A bulk donor with Rashba coupling, in a Zeeman field

In effective atomic units, H = ½p² + (σ_xp_y − σ_yp_x) − 0.05σ_z − 1/r, with Pauli matrices σ. Enclose E, the lowest level with J_z = L_z + σ_z/2 = −3/2 and odd parity in z, in the 3D continuum.

Bounds, including intermediate ones, are rounded outwards (lower ones down, upper ones up), and each ε up to which W ≥ 0 is proved is rounded down. Gaps and percentages come from the printed numbers.

Without the attraction, H₀ has the lowest band ½p² − √(p_y² + p_x² + 0.05²). At its minimum the spin makes an angle with the field whose cosine is 0.05, and the energy is E₀ = −1²/2 − 0.05²/2 = −0.50125.

Absorbing the coupling into a matrix gauge field costs at most (1 + 1)/2, so the diamagnetic inequality in z > 0 gives E ≥ −0.125 − 1 − 0.05 = −1.175. Giving 0.125p² to the attraction puts its lowest level in this sector, n = 3, at −(1/18)/0.25. Then the band of H₀ − 0.125p² starts at −1²/1.5 − 0.75·0.05²/2 ≥ −0.6677. Together, E ≥ −0.8900. From above, the trial function r² e^(−λr) with nℓ, m, spin = 3d, −1, ↓ has ⟨H⟩ = 0.5λ² − (1/3)λ + 0.05, and λ = 0.33 gives E ≤ −0.0055.

To prove E ≥ ε, show that H − ε has no negative eigenvalue. For a share t of the kinetic energy, write H − ε = [t(p² + λ²)/2 − 1/r] + W. The bracket is diagonal in the Sturmians, which are Coulomb functions with the common exponent λ and ⟨1/r⟩ = 1. Its entries are tλn − 1, with n = radial nodes + ℓ + 1, so only the first few are negative. If W ≥ 0, then W ≥ WP(PWP)⁻¹PW for any projector P (Aronszajn), and with P on a few Sturmians that leaves a finite matrix. For one function φ, with w = ⟨s, Wφ⟩ on each Sturmian s, the determinant changes sign, so that one negative eigenvalue is lifted, if ⟨φ, Wφ⟩ + Σw²/(tλn − 1) < 0. Sturmians left out of a table have w = 0.

Take t = 0.22, λ = 1.3 and ε = −0.83. Then the band of H₀ − 0.11p² starts at −1²/1.56 − 0.78·0.05²/2 ≥ −0.64201. That is at least ε + tλ²/2 = −0.6441, so W ≥ 0. For the single Sturmian φ with nℓ, m, spin = 3d, −1, ↓,
  Wφ = [3.042/r − 0.015 + (σ_xp_y − σ_yp_x) − 0.05σ_z]φ.
The table has each operator's element between s and φ at λ = 1. By scaling, w is their sum with the weights −0.015/1.3 ≈ −0.011538, 1 and −0.05/1.3 ≈ −0.038462, plus 3.042 for s = φ.
s (nℓ, m, spin) | overlap | σ_xp_y − σ_yp_x | σ_z | w | tλn − 1 | w²/(tλn − 1)
3d, −1, ↓ | 3 | 0 | −3 | 3.123 | −0.142 | −68.68
4d, −1, ↓ | −√6/2 | 0 | √6/2 | −0.03298 | 0.144 | 0.0076
4f, −2, ↑ | 0 | −√6 | 0 | −2.449 | 0.144 | 41.65
The last column and ⟨φ, Wφ⟩ = 3.123 add up to −24 < 0. That lifts the bracket's only negative entry, so E ≥ −0.83.

Now P takes all Sturmians with n ≤ N. The upper bound is Rayleigh–Ritz's in the same shells, with its own λ, and both are checked in interval arithmetic.
N | functions | λ | t | lower | upper | gap/binding | seconds, given λ
3 | 1 | 1.2 | 0.24 | −0.84 | 0.00 | 5.6 | 0.009
4 | 3 | 1.2 | 0.2 | −0.78 | −0.49 | 1.9 | 0.009
5 | 6 | 1.2 | 0.17 | −0.728 | −0.558 | 1.1 | 0.009
7 | 15 | 1.2 | 0.14 | −0.684 | −0.627 | 0.38 | 0.01
9 | 28 | 1.2 | 0.124 | −0.6617 | −0.6454 | 0.11 | 0.01
12 | 55 | 1.2 | 0.117 | −0.6530 | −0.65111 | 0.013 | 0.02
16 | 105 | 1.2 | 0.117 | −0.651883 | −0.651811 | 4.8e-4 | 0.03
22 | 210 | 1.2 | 0.117 | −0.65184529 | −0.65184488 | 2.7e-6 | 0.07
30 | 406 | 1.2 | 0.11 | −0.65184509887 | −0.65184509853 | 2.3e-9 | 0.2
λ and t are only roughly tuned in each row, so a row can do worse than an earlier bound. The binding energy obeys 0.15059509853 ≤ E₀ − E ≤ 0.15059509887, and relative gaps use its lower end. The earlier lower bounds fall short of the best upper one by 347% (diamagnetic inequality), 158% (shared kinetic energy) and 118% (one-function projection).

Perturbation theory from −1/18 adds 0.05 at first order, and −2 (ℓ = 3) at second order. Its total, −2.01, is below the best lower bound by 902% of the binding energy.

Keeping only the lowest angular momenta, at N = 16 and the same λ, with t searched afresh:
max ℓ | its weight in ψ at N = 30 (uncertified) | lower | upper
2 | 0.2141 | −0.84 | 0.00
3 | 0.2996 | −0.78 | −0.51
4 | 0.1747 | −0.726 | −0.571
5 | 0.1523 | −0.701 | −0.618
6 | 0.0693 | −0.684 | −0.632

At N = 16 and λ = 1.2, a small t leaves more Sturmians with tλn < 1, and a large t makes W ≥ 0 fail sooner:
t | 1/(tλ) | W ≥ 0 is proved up to ε = | lower
0.01 | 83.3 | −0.5135 | none found
0.03 | 27.8 | −0.5383 | none found
0.06 | 13.9 | −0.5763 | −0.65259
0.117 | 7.12 | −0.6516 | −0.651883
0.23 | 3.62 | −0.8160 | −0.816

The best Ritz function's moments (uncertified), with the first trial's in brackets, are ⟨1/r⟩ ≈ 0.248 (0.110), ⟨r⟩ ≈ 4.72 (10.6), ⟨σ_xp_y − σ_yp_x⟩ ≈ −1.05 (0) and ⟨σ_z⟩ ≈ 0.0319 (−1.00).

Other levels, bounded the same way:
sector | level | lower | upper | level − E ≥ | ≤
J_z = 1/2, even in z | 1 | −1.23706 | −1.23701 | −0.58522 | −0.58516
J_z = −1/2, even in z | 1 | −1.21161 | −1.21156 | −0.55977 | −0.55971
J_z = 3/2, even in z | 1 | −0.85761 | −0.85760 | −0.20577 | −0.20575

The sector's lowest level of H + gσ_z is concave in g, and its slope is the mean ⟨σ_z⟩. So the chords between lower bounds at ±g and E ≤ −0.65184509853 enclose that mean.
g | lower at g | lower at −g | mean ≥ | ≤
0.01 | −0.65157539323 | −0.65221396481 | 0.0269 | 0.0369
0.002 | −0.65178322357 | −0.65191094060 | 0.0309 | 0.0330
0.0002 | −0.65183873285 | −0.65185150456 | 0.03182 | 0.03204